The first electron miniband of a GaAs/AlGaAs superlattice with seven layers in 20 nm

At zero in-plane momentum, an electron's envelope u(z) has H = −(d/dz) p (d/dz) + V, with p = (38.1/m) meV nm² for a relative mass m. These model layers repeat without end:

layer | material | d (nm) | V (meV) | m
1 | Al0.3Ga0.7As | 2.5 | 250 | 0.092
2 | GaAs | 3 | 0 | 0.067
3 | Al0.1Ga0.9As | 3.5 | 85 | 0.075
4 | Al0.3Ga0.7As | 2 | 250 | 0.092
5 | GaAs | 3.5 | 0 | 0.067
6 | Al0.3Ga0.7As | 2 | 250 | 0.092
7 | GaAs | 3.5 | 0 | 0.067

Enclose miniband 1 for all Bloch vectors, in meV.

All bounds are rounded outwards (lower ones down, upper ones up). Widths, gaps and percentages come from the printed bounds.

A free (Neumann) cut lets u jump, so it can only lower the levels. A hard (Dirichlet) one forces u = 0, and can only raise them. Neither leaves any dependence on the Bloch vector. Cutting all seven interfaces leaves boxes with levels V + p(jπ/d)², from j = 0 if free and j = 1 if hard. Here p ≈ 414.13, 568.7, 508.0, 414.13, 568.7, 414.13, 568.7 and pπ²/d² ≈ 654.0, 623.6, 409.3, 1022, 458.2, 1022, 458.2. Rounded outwards, the free levels start 0, 0 and the hard ones 459, 459.

Cutting through the middles of layers 1, 4 and 6 leaves three wells.

between layers | lowest free levels ≥ | lowest hard levels ≤
1 and 4 | 77.4 | 107.0, 318.6
4 and 6 | 75.5, 340.0 | 169.9
6 and 1 | 79.5 | 160.2

Sorted, these put miniband 1 in [75.5, 107.0] and miniband 2 above 77.4, which doesn't separate them.

Each level is certified by a count. A layer's solution with end values u and w gives ⟨H − E⟩ = a(u² + w²) − 2buw, where q = √(|E − V|/p), a = pq cot qd and b = pq/sin qd (hyperbolic if E < V). Adding these forms gives an exact Schur complement, a cyclic matrix in which neighbouring interfaces couple by −b (the last by +b if u is antiperiodic). So the levels below E number Σ ⌊qd/π⌋, over layers with E > V, plus that matrix's negative pivots (Wittrick–Williams).

By Floquet theory the bottom of miniband 1 is the first periodic level. At E = 77.9, with p and q unrounded in the later columns:

layer | E − V | q | qd | a | b
1 | −172.1 | 0.6446 | 1.612 | 289.11 | 110.97
2 | 77.9 | 0.3701 | 1.110 | 104.39 | 234.94
3 | −7.1 | 0.1182 | 0.414 | 153.33 | 141.08
4 | −172.1 | 0.6446 | 1.289 | 310.81 | 159.16
5 | 77.9 | 0.3701 | 1.295 | 59.47 | 218.71
6 | −172.1 | 0.6446 | 1.289 | 310.81 | 159.16
7 | 77.9 | 0.3701 | 1.295 | 59.47 | 218.71

From the interface before layer 1, the diagonal is 348.58, 393.50, 257.72, 464.14, 370.28, 370.28, 370.28 and the corner entry −218.71. These rounded entries have pivots 349, 358, 104, 272, 277, 198, 1.9, of the same signs as the exact ones, so the count is 0 + 0 = 0 and the bottom is above 77.9.

The top of miniband 1 is the first antiperiodic level. At E = 85.2:

layer | E − V | q | qd | a | b
1 | −164.8 | 0.6308 | 1.577 | 284.536 | 112.747
2 | 85.2 | 0.3871 | 1.161 | 95.556 | 239.959
3 | 0.2 | 0.0198 | 0.069 | 144.909 | 145.260
4 | −164.8 | 0.6308 | 1.262 | 306.798 | 160.861
5 | 85.2 | 0.3871 | 1.355 | 48.306 | 225.351
6 | −164.8 | 0.6308 | 1.262 | 306.798 | 160.861
7 | 85.2 | 0.3871 | 1.355 | 48.306 | 225.351

From the interface before layer 1, the diagonal is 332.842, 380.092, 240.465, 451.707, 355.104, 355.104, 355.104 and the corner entry 225.351. These rounded entries have pivots 333, 342, 72.1, 159, 192, 90.9, −1.7, of the same signs as the exact ones, so the count is 0 + 1 = 1 and the top is below 85.2.

Bisecting on the same count gives the levels for each choice of cut:

cut at | bottom ≥ | top ≤ | excess over the last row's width | time
every interface | 0 | 459 | 6284% | –
every barrier | 75.5 | 107.0 | 338% | 0.3 s
middle of layer 1 only | 77.3 | 90.2 | 79% | 0.1 s on average
middle of layer 2 only | 68.8 | 90.1 | 196% | –
middle of layer 3 only | 67.7 | 89.0 | 196% | –
middle of layer 4 only | 77.37 | 85.61 | 15% | –
middle of layer 5 only | 77.66 | 85.18 | 4.6% | –
middle of layer 6 only | 77.89 | 85.80 | 10% | –
middle of layer 7 only | 77.97 | 87.29 | 30% | –
no cut | 77.97 | 85.16 | – | 90 ms

The free cut in layer 4 loses about 0.60 at the bottom. Adding γu² just after it and subtracting γu² just before it changes nothing in the uncut crystal, but makes the bound 77.84 at γ = 20, 77.97 at γ = 39 and 77.42 at γ = 78 meV nm. These γ are chosen from the uncut crystal's edge state, as about half, once and twice its p(du/dz)/u ≈ 39.0 there.

With no cut, the bottom is also at most 77.98 and the top at least 85.15, so the width lies in [7.17, 7.19]. Miniband 2 starts in [90.53, 90.54], so the gap above lies in [5.37, 5.39].